¹³⁶Sn in the f7/2–p3/2–p1/2–h9/2–f5/2 shell model with a Gaussian force, spin 2

¹³⁶Sn is modelled as four neutrons outside an inert ¹³²Sn core, in the finite basis of the orbits 1f7/2, 2p3/2, 2p1/2, 0h9/2 and 1f5/2 at ε = 0, 0.9, 1.4, 1.6 and 2 MeV. They interact only through the force v exp(−r₁₂²/(0.8 b)²), for oscillator orbitals of length b, with v = −32 MeV in spin singlets and 0 MeV in triplets. Bound E, the lowest of the 283 levels with spin I = 2.

Bounds are rounded outwards (lower ones down, upper ones up). Gaps come from the printed numbers, and each set of other percentages is rounded to sum to 100%, counting any unlisted rest.

Some diagonal elements of the interaction V, in MeV:
f7/2–f7/2, J = 0, 2, 4, 6: −0.91, −0.33, −0.17, −0.11
f7/2–p3/2, J = 2…5: −0.57, −0.09, −0.20, 0
f7/2–p1/2, J = 3, 4: −0.03, −0.28
p3/2–p3/2, J = 0, 2: −0.86, −0.26
p3/2–p1/2, J = 1, 2: 0, −0.52
p1/2–p1/2, J = 0: −0.43
Between J = 0 pairs in f7/2, p3/2, p1/2, h9/2, f5/2, V ≈ [−0.91, −0.40, −0.28, −0.38, −0.79; −0.40, −0.86, −0.61, −0.19, −0.34; −0.28, −0.61, −0.43, −0.14, −0.24; −0.38, −0.19, −0.14, −0.95, −0.33; −0.79, −0.34, −0.24, −0.33, −0.68].

Average over all determinants of (f7/2)⁴. Pair counts times means of the unrounded V are 6·(−0.193) for f7/2–f7/2. With Σε = 0, this centroid, taken without regard to spin, is −1.16.

H is the sum over 6 pairs of V + (ε₁ + ε₂)/3, whose lowest eigenvalues are at least −1.761 (J = 0), −1.068 (J = 2), −0.618 (J = 4) and −0.354 (J = 6). So E ≥ 6·(−1.761) ≥ −10.57. By Yang's bound one pair state holds at most 4·28/(2·30) = 28/15 pairs, so filling the multiplets gives E ≥ (28/15)·(−1.761) + (62/15)·(−1.068) ≥ −7.71.

Minimizing ⟨H⟩ over two-body density matrices that obey necessary conditions gives a lower bound. Coupled to good angular momentum, the matrix has 241 entries, with ⟨I²⟩ = 6 (which fixes the spin only on average). D, Q and G require ⟨O†O⟩ ≥ 0 for O = aa, a†a† and a†a, and T1 and T2 require ⟨O†O + OO†⟩ ≥ 0 for a†a†a† and a†a†a, in blocks labelled by the rank of O. Where a row's optimum clearly violates a block not yet imposed, one is named.
conditions | blocks, largest size | E ≥ | gap | violated eigenvalue | time
D | 9, 11 | −7.59 | 599% | G(1): −0.42 | 90 ms
DQ | 18, 11 | −7.59 | 599% | G(1): −0.42 | 0.2 s
DG | 19, 20 | −2.80 | 78% | T2(3/2): −0.014 | 0.3 s
DQG | 28, 20 | −2.80 | 78% | T2(3/2): −0.014 | 0.6 s
+T1 | 40, 65 | −2.80 | 78% | T2(3/2): −0.014 | 5 s
+T2 | 53, 204 | −2.73 | 71% | – | 77 s
From above, diagonalization (2,287 states, 0.2 s) gives −2.08. So −2.73 ≤ E ≤ −2.08 MeV, with the lower bound from the +T2 row, whose own certificate isn't printed. Gaps to that upper bound are shares of 0.92 MeV, the trial state's gain below the centroid.

In the trial state, the DQG certificate's squares make up its gap of 0.72 MeV (G 91%, D 9%). Of its 10 G blocks, these matter most. Listed, from unrounded values, are the lowest eigenvalue at the DQ optimum, the MeV lost if the block is dropped, its squares' value in the trial state, and the main transitions in its leading square.
block | eigenvalue | loss | value | transitions
(1) | −0.42 | 1.0 | 0.08 | 52% f5/2→f7/2, 11% h9/2→h9/2, 9% p3/2→p3/2
(3) | −0.42 | 0.32 | 0.28 | 16% h9/2→f7/2, 13% f5/2→f7/2, 11% h9/2→h9/2
(5) | −0.33 | 0.14 | 0.17 | 36% p3/2→f7/2, 24% f7/2→f7/2, 17% f5/2→f7/2
(2) | −0.38 | 0.049 | 0.09 | 27% h9/2→f7/2, 25% f5/2→f7/2, 13% h9/2→f5/2
(4) | −0.33 | 0.011 | 0.03 | 28% h9/2→f7/2, 23% f5/2→f7/2, 11% h9/2→p1/2

The orbits' occupations (uncertified), and the number of pairs in the fullest J = 0 state:
optimum | f7/2 | p3/2 | p1/2 | h9/2 | f5/2 | pairs
DQ | 1.77 | 0.84 | 0.35 | 0.63 | 0.41 | 4.51
DQG | 3.39 | 0.28 | 0.08 | 0.10 | 0.17 | 1.54
+T1 | 3.39 | 0.28 | 0.08 | 0.10 | 0.17 | 1.54
+T2 | 3.41 | 0.27 | 0.07 | 0.09 | 0.16 | 1.51
diagonalization | 3.42 | 0.35 | 0.07 | 0.04 | 0.12 | 0.59

The lowest level of each of these spins, with the same H, has these two lower bounds and upper bound:
I | DQG | +T2 | E ≤
0 | −2.85 | −2.81 | −2.79
2 | −2.80 | −2.73 | −2.08
4 | −2.64 | −2.49 | −1.77
6 | −2.36 | −2.08 | −1.67
8 | −1.86 | −1.49 | −1.09
10 | −1.09 | −0.73 | 0.12
Above the I = 0 level, I = 2 lies at 0.06 to 0.73, I = 4 lies at 0.30 to 1.04 and I = 6 lies at 0.71 to 1.14 MeV, and I = 8 and 10 lie above it too. A mixture of the I = 0 and 8 trial states has the same ⟨I²⟩ as I = 2 and an energy of at most −2.64, so no further positivity condition could lift that spin's bound above that energy.